The ground-state spin of Cr₁₃ as a 13-site fragment of the triangular lattice

All 13 sites are Cr³⁺ (s = 3/2). H = Σ J Sᵢ·Sⱼ over 24 bonds (model values, cm⁻¹):
J = 16 on 1–3, 2–6, 4–5, 8–12, 9–10, 11–13
J = 6 on 1–4, 2–3, 3–4, 3–6, 3–7, 4–7, 4–8, 5–8, 6–7, 6–9, 6–10, 7–8, 7–10, 7–11, 8–11, 10–11, 10–13, 11–12
Without diagonalizing, which total spin from 1/2 to 39/2 has the least energy E(S)? M is the total Sᶻ.

Bounds are rounded outwards (lower ones down, upper ones up). Differences and the percentage come from the printed bounds.

Lieb–Mattis fails on the loop 1–3–4–1, with its 3 antiferromagnetic bonds. A best collinear state turns 3, 4, 6, 8, 10, 11 down and frustrates 3–4, 3–6, 4–8, 6–10, 8–11, 10–11, for an energy −459 + 2×81 = −297 and |M| = 3/2. A matrix-product state certifies E(3/2) ≤ −407.77. Any sector with a lower bound above that is out.

Split H − (2370/59)M into solvable pieces, whose minima add up to a lower bound. S(A) sums the spins on the sites A, and a ⊗ b → c gives the sizes of two spins and of their sum. M′ is a piece's own M:
  (432/59) S₁·S₃ − (864/59)M′ is least at 3/2 ⊗ 3/2 → 1: (432/59)×(−11/4) − (864/59)×1 = −2052/59; likewise S₂·S₆, S₄·S₅, S₈·S₁₂, S₉·S₁₀ and S₁₁·S₁₃
  (98/59) S₃·S(1,2) − (343/59)M′ is least at 3/2 ⊗ 3 → 5/2: (98/59)×(−7/2) − (343/59)×(5/2) = −2401/118; likewise S₄·S(1,5), S₆·S(2,9), S₈·S(5,12), S₁₀·S(9,13) and S₁₁·S(12,13)
  (158/59) S₃·S(1,7) − (395/59)M′ is least at 3/2 ⊗ 3 → 3/2: (158/59)×(−6) − (395/59)×(3/2) = −3081/118; likewise S₄·S(5,7), S₆·S(2,7), S₈·S(7,12), S₁₀·S(7,9) and S₁₁·S(7,13)
  (128/59) S(1,3,4)² − (384/59)M′ is least at spin 1/2: (128/59)×(3/4) − (384/59)×(1/2) = −96/59; likewise S(2,3,6)², S(4,5,8)², S(6,9,10)², S(8,11,12)² and S(10,11,13)²
  (49/59) S(3,4,7)² is least at spin 1/2: (49/59)×(3/4) = 147/236; likewise S(3,6,7)², S(4,7,8)², S(6,7,10)², S(7,8,11)² and S(7,10,11)²
Bonds in several pieces get their full J: 432/59 + 256/59 + 158/59 + 98/59 = 16 on 1–3; 256/59 + 98/59 = 6 on 1–4, 3–4; 158/59 + 2×98/59 = 6 on 3–7 (and bonds equivalent by symmetry). The pieces' fields total 864/59 + 395/59 + 384/59 + 2×343/59 = 2329/59 on 1, 2, 5, 9, 12, 13; 864/59 + 395/59 + 2×384/59 + 343/59 = 2370/59 on 3, 4, 6, 8, 10, 11; 6×395/59 = 2370/59 on 7. The field missing on single spins costs at most 6×(41/59)×(3/2) = 369/59. Subtract the squares' s(s+1) terms, 405/2. The sum is −6×2052/59 − 6×2401/118 − 6×3081/118 − 6×96/59 + 6×147/236 − 369/59 − 405/2 = −41430/59, so at M = S, E(S) ≥ −41430/59 + (2370/59)S. That reaches −407.77 at S ≈ 7.33, and excludes S ≥ 15/2.

A moment bound minimizes ⟨H⟩ requiring only ⟨O†O⟩ ≥ 0 for spin polynomials O of a given degree (at degree 3, scalars and vectors on connected sites), and that S² acts as S(S+1) in the moments used. Optimality adds two facts about a sector's lowest state: ⟨[H, Sᵢ·Sⱼ×Sₖ]⟩ = 0, and ⟨[O, [H, O]]⟩ ≥ 0 for O = Σ c Sᵢ·Sⱼ. Certified bounds on E(S) (costs are for S = 3/2), with a dash where one wasn't run:
S | multiplets | degree 1 (14 moments, <0.1 s) ≥ | degree 2 (537, 2 s) ≥ | + optimality (537, 1 s) ≥ | + degree 3 (3246, 19 s) ≥ | trial ≤
1/2 | 369,512 | −474.45 | −400.42 | −399.31 | −396.17 | −392.69
3/2 | 679,172 | −495.01 | −410.67 | −410.09 | −408.18 | −407.77
5/2 | 884,520 | −493.55 | −403.27 | −402.37 | −398.70 | −395.17
7/2 | 966,602 | −486.70 | −389.95 | – | – | –
9/2 | 933,712 | −474.70 | −371.51 | – | – | –
11/2 | 815,112 | −457.68 | −348.14 | – | – | –
13/2 | 649,936 | −435.77 | −319.95 | – | – | –
15/2 | 475,696 | −409.03 | −287.05 | – | – | –
The spins not listed are already excluded.

Degree 1 removes none; degree 2 removes S = 1/2 and 5/2 to 13/2. E(3/2) is enclosed to 0.41 cm⁻¹ (0.10% of 407.77). So the ground state has S = 3/2, as the collinear state suggests. The lowest level of another spin lies between −398.7 + 407.77 = 9.07 and −395.17 + 408.18 = 13.01 cm⁻¹ higher.

Uncertified mean ⟨Sᶻᵢ⟩ at M = S = 3/2 in the last relaxation (trial state in brackets): 0.75 (0.76) on {1,2,5,9,12,13}, −0.67 (−0.68) on {3,4,6,8,10,11}, 1.01 (1.00) on {7}. Over all sites they add up to M, apart from rounding.